The one-dimensional soft-Coulomb model of H₃

Three electrons on a continuous line repel by w(r) = 1/√(r² + 1), in atomic units. Fixed nuclei of charges 1, 1 and 1 at x = −4, 0 and 4 attract each with v(x) = −1/√((x + 4)² + 1) − 1/√(x² + 1) − 1/√((x − 4)² + 1). E is the lowest doublet, and E′ the lowest quartet. Nuclear repulsion is not included.

Bounds, including those on v, orbital energies and Onsager's cost, are rounded outwards (lower ones down, upper ones up). Gaps and the percentage recovered come from the printed numbers.

Cutting the line at ±13 with Neumann conditions can only lower E, and v ≥ −0.246 outside. With one, two or three electrons out there, their repulsion dropped and the rest bounded as below, the energy is at least −2.075 − 0.246 = −2.321, −1.214 − 2 × 0.246 = −1.706 or −3 × 0.246 = −0.738. So a lower bound for |x| < 13 holds on the whole line, up to −2.321.

At the nuclei, v(0) = −1/√17 − 1 − 1/√17 = −1.485 and v(4) = −1/√65 − 1/√17 − 1 = −1.367. Inside the cuts, orbitals 1 to 5 have energies of at least −1.214, −1.077, −0.996, −0.699, −0.525. Dropping w gives E ≥ −2 × 1.214 − 1.077 = −3.505.

Onsager: w is positive definite, so the three electrons with countercharges 0.8, 0.9 and 0.8 at −4, 0 and 4 have energy ≥ 0, self-terms included. In place of their repulsion, v becomes −0.2/√((x + 4)² + 1) − 0.1/√(x² + 1) − 0.2/√((x − 4)² + 1), at a cost of ½(3 + 0.8² + 0.9² + 0.8²)w(0) + 1.44w(4) + 0.64w(8) ≤ 2.974. The new levels inside the cuts give E ≥ −2 × 0.174 − 0.131 − 2.974 = −3.453, recovering 6% of w's effect (about 0.874).

A preliminary trial state gives E ≤ −2.63. Bazley's inequality w ≥ P[P(w + c)⁻¹P]⁻¹P − c holds for any projection P and shift c > 0. If P keeps the orbital products with energy under the cutoff −2.63 + 3c, all others stay at or above −2.63, and a finite matrix gives the bound. Projected singly, the pairs in the orbitals (1,1,2), even or odd under exchange, would trade means for harmonic means:
pair | number | ⟨w⟩ | 1/⟨1/(w + 0.05)⟩ − 0.05
(1,1) even | 1 | 0.561 | 0.437
(1,2) odd | 1.5 | 0.351 − 0.093 ≈ 0.258 | 0.224
(1,2) even | 0.5 | 0.351 + 0.093 ≈ 0.444 | 0.346
First order is about −3.505 + 0.561 + 1.5 × 0.258 + 0.5 × 0.444 ≈ −2.335. The cutoff −2.48 keeps 43 doublets and gives −2.634. The best trial state's main configurations in the first eight orbitals have these uncertified weights.
orbitals | energy | in that matrix's lowest state | in the best trial state
(1,1,2) | −2 × 1.214 − 1.077 = −3.505 | 0.4347 | 0.4250
(1,2,3) | −1.214 − 1.077 − 0.996 = −3.287 | 0.4184 | 0.4203
(2,3,3) | −1.077 − 2 × 0.996 = −3.069 | 0.0552 | 0.0564
(1,1,4) | −2 × 1.214 − 0.699 = −3.127 | 0.0358 | 0.0361
(1,3,4) | −1.214 − 0.996 − 0.699 = −2.909 | 0.0320 | 0.0324
(1,2,5) | −1.214 − 1.077 − 0.525 = −2.816 | 0.0139 | 0.0143
(3,3,4) | −2 × 0.996 − 0.699 = −2.691 | 0.0046 | 0.0055
all others | – | 0.0054 | 0.0100

Rayleigh–Ritz with walls at ±13 gives upper bounds, and gaps are relative to w's effect, 0.874.
c | cutoff | Neumann states | lower | upper | gap | time
0.05 | −2.48 | 43 | −2.6333 | −2.6262 | 0.81% | 30 ms
0.2 | −2.03 | 113 | −2.6318 | −2.6306 | 0.14% | 40 ms
0.5 | −1.13 | 415 | −2.63118 | −2.63093 | 0.029% | 0.11 s
1 | 0.37 | 1324 | −2.631048 | −2.630992 | 0.0064% | 0.80 s
With fewer states, Neumann cuts at ±6 give −2.720 inside but only −2.829 outside, and walls there give −2.530. Neumann cuts at ±9 give −2.632 inside and −2.459 outside, and walls there give −2.630. Altogether −2.631048 ≤ E ≤ −2.630992.

The same method encloses the other state.
state | bound without w (inside the cuts) | main orbitals and weight | lower | upper | minus E
lowest quartet | −3.287 | (1,2,3), 91% | −2.598350 | −2.598323 | [0.032642, 0.032725]

Moving the three nuclei gives:
spacings | nuclear repulsion | that plus E | E′ − E
3, 3 | 2w(3) + w(6) = 0.7969 | [−2.06600, −2.06552] | [0.12109, 0.12186]
3.5, 3.5 | 2w(3.5) + w(7) = 0.6909 | [−2.03906, −2.03880] | [0.06538, 0.06581]
4, 4 | 2w(4) + w(8) = 0.60910598 | [−2.021943, −2.021886] | [0.032642, 0.032725]
4.5, 4.5 | 2w(4.5) + w(9) = 0.5443 | [−2.01328, −2.01316] | [0.01523, 0.01542]
5.5, 5.5 | 2w(5.5) + w(11) = 0.4483 | [−2.00827, −2.00823] | [0.00296, 0.00302]
The total rises at each step outwards.